Temple and Schur bounds for Mn₄ as a three-armed star

Sites 1, 3, 4 are Mn⁴⁺ (s = 3/2); site 2 is Mn³⁺ (s = 2). H = Σ J Sᵢ·Sⱼ over 3 bonds (model values, cm⁻¹):
J = 60 on 1–2
J = 12 on 1–3
J = 10 on 1–4
Bound E(S), the lowest energy of total spin S, and find the ground state's spin.

Bounds are rounded outwards (lower ones down, upper ones up), and the terms of Schur's sum are rounded up. Errors and differences come from the printed numbers.

With S(…) summing spins, H is H₀ = 60 S₁·S₂ plus V = 12 S₁·S₃ + 10 S₁·S₄. If S(1,2) and S(1,2,4) have spins a and b, H₀ has Kambe's levels ε = 30 a(a+1) − 292.5. Piece by piece,
  10 S₁·S(3,4) ≥ −10×(3/2)×(3 + 1) = −60
  2 S₁·S₃ ≥ −2×(3/2)×(3/2 + 1) = −7.5
Pairs in several pieces get their full J: 10 + 2 = 12 on 1–3. So V ≥ −60 − 7.5 = −67.5.

By Weyl, a sector's nth level is at least its nth ε − 67.5; ρ is this bound for n = 2. Its first Kambe state has ⟨H⟩ = η ≥ E, where each bond of V adds J × projection factors × the dot product of the groups it joins. V's squared elements w to other states follow from 6j symbols, and only nonzero ones are listed. Temple gives E ≥ η − Σw/(ρ − η) if η < ρ. The Schur complement gives E ≥ L if L < ρ and Σ w/(ε − 67.5 − L) ≤ η − L.

S = 7/2, 10 multiplets: (a, b) = (1/2, 2) at ε = −270, (3/2, 2) at −180, (3/2, 3) at −180, (5/2, 2) at −30, …
  η = −270 + 12×(−1/4)×3 + 10×(−1)×(3/4) = −286.5, and ρ = −247.5.
  To (3/2, 2) at −180: w = (12 + 2×10)²×9/8 = 1152
  To (3/2, 3) at −180: w = 12²×27/8 = 486
  Temple: E ≥ −286.5 − 1638/39 ≥ −328.5.
  Schur: L = −312 works, as 1152/64.5 + 486/64.5 ≤ 17.87 + 7.54 = 25.41 ≤ 25.5.

S = 1/2, 7 multiplets: (a, b) = (1/2, 1) at ε = −270, (1/2, 2) at −270, (3/2, 1) at −180, (3/2, 2) at −180, …
  η = −270 + 12×(1/4)×(−5/2) + 10×(−1)×(−5/4) = −265. The lowest ε is degenerate, so Weyl's E ≥ −337.5 stands.

S = 3/2, 11 multiplets: (a, b) = (1/2, 1) at ε = −270, (1/2, 2) at −270, (3/2, 0) at −180, (3/2, 1) at −180, …
  η = −270 + 12×(1/4)×(−1) + 10×(−1)×(−5/4) = −260.5. The lowest ε is degenerate, so Weyl's E ≥ −337.5 stands.

S = 5/2, 12 multiplets: (a, b) = (1/2, 1) at ε = −270, (1/2, 2) at −270, (3/2, 1) at −180, (3/2, 2) at −180, …
  η = −270 + 12×(1/4)×(3/2) + 10×(−1)×(−5/4) = −253. The lowest ε is degenerate, so Weyl's E ≥ −337.5 stands.

Diagonalization certifies −300.6555 ≤ E(7/2) ≤ −300.6554. Errors from that upper end, relative to η − E ≈ −286.5 + 300.6554 = 14.1554, with Schur and Ritz keeping the lowest Kambe states exactly:
  Weyl: ≥ −337.5 (260%)
  Temple: ≥ −328.5 (197%)
  1 state: ≥ −312 (80%), ≤ −286.5 (100%)
  3 states: ≥ −300.81 (1.1%), ≤ −300.13 (3.7%)
  6 states: ≥ −300.6558 (<0.01%), ≤ −300.6525 (0.020%)
Second-order perturbation theory, −286.5 − 1152/90 − 486/90 ≈ −304.7, is too low by 29% of η − E.

For other spins Weyl gives E(9/2) ≥ −247.5 from (3/2, 3), E(11/2) ≥ −97.5 from (5/2, 4), E(13/2) ≥ 112.5 from (7/2, 5). That leaves S = 1/2, 3/2, 5/2 and 7/2 open. With every sector diagonalized, E(7/2) ≤ −300.6554 and any other spin has E ≥ −289.21, so 7/2 is lowest, by at least 11.4454 cm⁻¹.